C–H stretches of chloroethylene with 2 quanta

In chloroethylene (SMILES C=CCl), take 2 C–H bonds that share their C atom, namely those of the CH₂ group, and no other motion. With Δrᵢ a bond's extension and Morse parameters a = 1.91 Å⁻¹, let xᵢ = aᵢΔrᵢ ∈ ℝ, pᵢ = −i∂/∂xᵢ and yᵢ = 1 − exp(−xᵢ). Masses, angles and B3LYP/def2-SVP force constants, rounded, give in cm⁻¹

H = 66.1(p₁² + p₂²) − 4.87p₁p₂ + 39100y₁² + 38900y₂² + 20y₁y₂.

With eigenvalues E₀ ≤ E₁ ≤ … counted by multiplicity, enclose the cluster E₃ to E₅, in which the bonds share 2 quanta. All claims are about this model, not about experiment.

Bounds, including derived ones and the highest Ritz value, are rounded outwards (lower ones down, upper ones up), and the fraction paid for each cross term is rounded up. Percentages come from the printed numbers.

Uncoupled, the Morse levels are 3215.282(v + ½) − 66.1(v + ½)² for bond 1 and 3207.048(v + ½) − 66.1(v + ½)² for bond 2. In products of those states the cluster's diagonal energies are 9212.1 for |20⟩; 9336.1 for |11⟩; 9195.7 for |02⟩. Moving one quantum gives elements such as ⟨20|H|11⟩ = −75.4; for harmonic bonds 1 and 2 with a single quantum it would be −2.435·24.29 + 10/24.29 = −58.7, where 24.29 is the geometric mean of √(39100/66.1) and √(38900/66.1). The eigenvalues of this block are the usual local-mode estimate, and are not bounds.

To count levels, pay for each cross term out of its two squares (2|ab| ≤ a² + b²). That leaves 0.963 of the pᵢ² terms and 0.999 of the yᵢ² terms, so H is at least a sum of Morse oscillators with levels 3153.661(v + ½) − 63.6543(v + ½)² for bond 1 and 3145.585(v + ½) − 63.6543(v + ½)² for bond 2. It gives E₃ ≥ 9027, which is 113 too low. But it has just 6 states with at most 2 quanta, and the lowest of the others, |03⟩, proves E₆ ≥ 11790.6.

That is 2395 above the highest Ritz value in those 6 products, 9395.40, so Temple's inequality, with that Ritz vector's variance, gives E₅ ≥ 9390.56. For the other levels it would divide by spacings inside the cluster. Lehmann's method needs only the outer gap: if (H − λ)(H − 11790.6) is negative on a j-dimensional space, then E_(6−j) > λ. The table gives the distance between Lehmann's and Ritz's bounds before rounding, for three levels and for the widest in the cluster, which is also given relative to the cluster's spread of 253.

quanta in the basis | functions | E₀ | E₃ | E₅ | widest | widest/spread | time
≤ 2 | 6 | 0.032 | 4.0 | 4.8 | 4.8 | 1.9% | 20 ms
≤ 4 | 15 | 0.00019 | 0.72 | 0.30 | 0.72 | 0.28% | 20 ms
≤ 6 | 28 | 2.9×10⁻⁶ | 0.0085 | 0.0047 | 0.0085 | 0.0034% | 20 ms
≤ 8 | 45 | 1.4×10⁻⁷ | 0.00018 | 0.00013 | 0.00018 | 7.1×10⁻⁵% | 30 ms

The best enclosures are 3177.58647 ≤ E₀ ≤ 3177.58648 and the following. The last column is the Ritz state's weight on products with all quanta in one bond, uncertified.

level | enclosure | block's eigenvalue | which is | weight
E₃ | [9140.40622, 9140.40640] | 9142.02 | too high | 0.77
E₄ | [9205.20999, 9205.21018] | 9206.88 | too high | 0.99
E₅ | [9393.38549, 9393.38563] | 9395.00 | too high | 0.23

The same calculation encloses the lower clusters. The lowest 2 levels of a cluster span [110.59, 110.60] with 1 quantum and [64.803, 64.804] with 2. So for these C–H bonds the span provably shrinks from 1 to 2 quanta.

Gaps and ratios use the printed bounds unless stated. Intermediate decimals and uncertified values are each rounded from full precision.